Rydberg blockade on a 9-site fragment of the face-centred cubic lattice, at detuning Δ = 1.5

Among 9 atoms, the blockaded pairs are 1–2, 1–4, 1–5, 2–3, 2–5, 2–6, 3–6, 4–5, 4–7, 5–7, 7–8, 7–9, 8–9. No such pair may be doubly excited. In units of half the Rabi frequency, H = −Σ σˣᵢ − Δk on the allowed configurations, where k counts excited atoms and Δ = 1.5. Bound the lowest energy E₀.

Bounds, including those on Hψ/ψ, ⟨k⟩ and the cliques' levels, are rounded outwards (lower ones down, upper ones up). Widths come from the printed bounds.

Keeping the blockade only inside the cliques {1,4,5}, {2,3,6}, {7,8,9} enlarges the space, which can only lower the energy. Each clique is then a superatom whose drive grows as √size, with lowest level −(1.5 + √(2.25 + 4×3))/2 > −2.638, so E₀ ≥ −3×2.638 = −7.914.

Off-diagonal elements are ≤ 0, so E₀ ≥ min Hψ/ψ for any ψ > 0 (Barta). The N(k) configurations with k excitations leave at most F(k) atoms free to be excited. Take ψ = 0.88ᵏ. Then Hψ/ψ (last column) is lowest for an excited set that leaves the most free:
k | N | such a set | its free atoms | F | −k/0.88 − 1.5k − 0.88F ≥
0 | 1 | {} | {1…9} | 9 | −7.92
1 | 9 | {3} | {1,4,5,7,8,9} | 6 | −7.92
2 | 23 | {1,3} | {7,8,9} | 3 | −7.92
3 | 16 | {1,3,7} | {} | 0 | −7.91
So this ψ gives E₀ ≥ −7.92. From above, ψ = 0.95ᵏ weights the rows by N×0.9025ᵏ ≈ 1, 8.12, 18.7, 11.8. The unrounded weights give ⟨k⟩ ≥ 2.041, so E₀ ≤ −(1.5 + 2/0.95)⟨k⟩ ≤ −7.35.

Now let ψ be any function of k. Barta gives E₀ ≥ −7.92 if every ratio r(k) = ψ(k+1)/ψ(k) has F(k)r(k) ≤ 7.92 − 1.5k − k/r(k−1). Rounding each down:
  r(0) = 7.92/9 → 0.88
  r(1) = (7.92 − 1.5 − 1/0.88)/6 → 0.88
  r(2) = (7.92 − 3 − 2/0.88)/3 → 0.882
and finally 7.92 − 4.5 − 3/0.882 ≈ 0.019 ≥ 0. This is a tridiagonal eigenproblem with squared off-diagonals (k+1)F(k) = 9, 12, 9. Rayleigh's upper bound replaces F(k) by its mean (k+1)N(k+1)/N(k), giving 9, 2²×23/9 ≈ 10.2, 3²×16/23 ≈ 6.26.

Barta's and Rayleigh's bounds, each optimized separately, with parameters counted after symmetry and widths relative to the 3.0245 that driving provably gains below −4.5:
  ψ(k), from the two tridiagonal eigenvalues (3 parameters): [−7.9124, −7.3744], 18%
  a factor per excited atom (4 parameters): [−7.9124, −7.5019], 14%
  × a function of k (6 parameters): [−7.8211, −7.5036], 10%
  × a factor per free atom (9 parameters): [−7.5917, −7.5236], 2.3%
  × second-neighbour pair factors (10 parameters): [−7.5831, −7.5236], 2.0%
  eigenvector (all 49 configurations): [−7.5246, −7.5245]

Eigenvectors also give E₀ ≥ −7.0113 at Δ = 1.25 and −8.0619 at 1.75. By concavity in Δ, the ground state's ⟨k⟩ lies between 4(7.5245 − 7.0113) = 2.0528 and 4(8.0619 − 7.5245) = 2.1496. So a measurement finds one of the 16 maximum independent sets with probability ≥ ⟨k⟩ − 2 ≥ 0.0528 (numerically 0.35).